Quantum bond vibrations in an acyclic C₁₃H₁₅⁻ skeleton

In a Su–Schrieffer–Heeger model without Coulomb terms, 14 π electrons in all, each of spin ½, move on 13 carbon atoms, bonded along 1–2–3–4–5–6–7–8–9, 3–13, 5–11–12, 7–10. The one-electron matrix h has −t on each of the 12 bonds, and each t is the coordinate of its own untruncated oscillator, with the potential (t − 1)²/κ and the quantum ω. In units of an unstrained bond's hopping, κ = 0.5 and ω = 0.05. Enclose the ground energy E, counted from the free oscillators' zero-point energy.

Bounds are rounded outwards (lower ones down, upper ones up), and both terms of a bond's energy are rounded so as to lower it. The tables' gaps come from the printed numbers.

At t = 1, det(x + h) = x(x⁴ − 4x² + 2)(x⁸ − 8x⁶ + 18x⁴ − 12x² + 2). The occupied Hückel levels are −2.165, −1.848, −1.528, −0.854, −0.765, −0.501, 0, which before rounding give −15.321. A Lewis structure that doubles 1–2, 3–13, 5–6, 7–10, 8–9, 11–12, at t = 1.5, gives E ≤ −6·2.5 = −15.

At any geometry the electrons' energy is at least −tr|X| + μ, with X = h − μ, and tr|X| ≤ tr(A + XA⁻¹X)/2 for every matrix A > 0. That is quadratic in the t's, so H lies above a set of softened harmonic oscillators. For μ = 0 and a diagonal A, each atom adds −A/2. A bond gains −ct², with c the mean of 1/A on its two atoms, and its ground energy is −c/(1 − κc) + (ω/2)(√(1 − κc) − 1).
A = 1.9, as in McClelland's bound, gives E ≥ −13·0.95 − 12(0.7143 + 0.0036) = −20.9648. Better, take A = 1.4 on the five atoms with one bond, 1.9 on the five atoms with two bonds and 2.3 on the three atoms with three bonds:
three bonds of type 1–2: c = 165/266, 1 − κc = 367/532, energy −0.8992 − 0.0043
two bonds of type 1–3: c = 185/322, 1 − κc = 459/644, energy −0.8062 − 0.0039
seven bonds of type 2–3: c = 210/437, 1 − κc = 332/437, energy −0.6326 − 0.0033
So E ≥ −(5·1.4 + 5·1.9 + 3·2.3)/2 − 3·0.9035 − 2·0.8101 − 7·0.6359 = −20.482.

From above, relaxing the bonds to t = 1 + κp, with p the bond order, moves the levels to −2.77, −2.39, −2.02, −1.27, −1.15, −0.78, 0, at an elastic cost of 2.737. From the unrounded levels, that determinant gives E ≤ −18.024, and mixing in states with one phonon and one electron–hole pair gives E ≤ −18.038 (20 ms). The unrounded levels' HOMO–LUMO gap goes from 0.501 to 0.780. The tables give upper minus lower bound relative to the upper bound's gain over Hückel, here 2.717. The choice A = |X|, with μ at the Fermi level, makes the inequality exact at one geometry. At the relaxed one its diagonal is 1.38, 1.78, 2.10, 1.54, 2.05, 1.54, 2.10, 1.78, 1.38, 1.18, 1.79, 1.37, 1.18. The first two rows are worked above, and each later bound is a separate certificate with a full matrix A.
A | E ≥ | gap
a number | −20.9648 | 108%
by number of bonds | −20.482 | 90%
|X| with every t ≈ 1.32 | −18.381 | 13%
|X| at the relaxed geometry | −18.101 | 2.3%
optimized (40 ms) | −18.100 | 2.3%

At the relaxed geometry the comparison potential touches the true one and is convex, so for classical nuclei that geometry is the global minimum (to 10⁻⁶ in energy). The optimized A leaves frequencies of 0.58, 0.59, 0.64, 0.72, 0.74, 0.74, 0.78, 0.81, 0.81, 0.86, 0.87, 0.88 times ω. Against the determinant it loses 0.076, 1.3% of that in the potential's minimum and 98.7% in zero-point energy, while the phonon admixture gains 0.014. Uncertified:
bonds | Hückel p | relaxed t | mean t in the lower bound
1–2, 8–9 | 0.92 | 1.47 | 1.47
2–3, 7–8 | 0.40 | 1.17 | 1.17
3–4, 6–7 | 0.52 | 1.25 | 1.25
3–13, 7–10 | 0.74 | 1.39 | 1.39
4–5, 5–6 | 0.60 | 1.31 | 1.31
5–11 | 0.41 | 1.18 | 1.18
11–12 | 0.91 | 1.47 | 1.46

one change | range of relaxed t | E ≥, relaxed A | E ≥, optimized A | E ≤ | gap
ω = 0.03 | as above | −18.071 | −18.070 | −18.033 | 1.4%
ω = 0.3 | as above | −18.484 | −18.454 | −18.100 | 13%
ω = 0.5 | as above | −18.790 | −18.718 | −18.141 | 20%
ω = 1 | as above | −19.555 | −19.329 | −18.222 | 38%
κ = 0.1 | 1.04 to 1.09 | −15.874 | −15.874 | −15.859 | 2.8%
κ = 0.2 | 1.07 to 1.19 | −16.428 | −16.428 | −16.400 | 2.6%
κ = 0.3 | 1.11 to 1.28 | −16.984 | −16.984 | −16.944 | 2.5%
κ = 1.2 | 1.34 to 2.15 | unstable | −22.064 | −21.931 | 2.0%
κ = 1.5 | 1.39 to 2.45 | unstable | −23.805 | −23.624 | 2.2%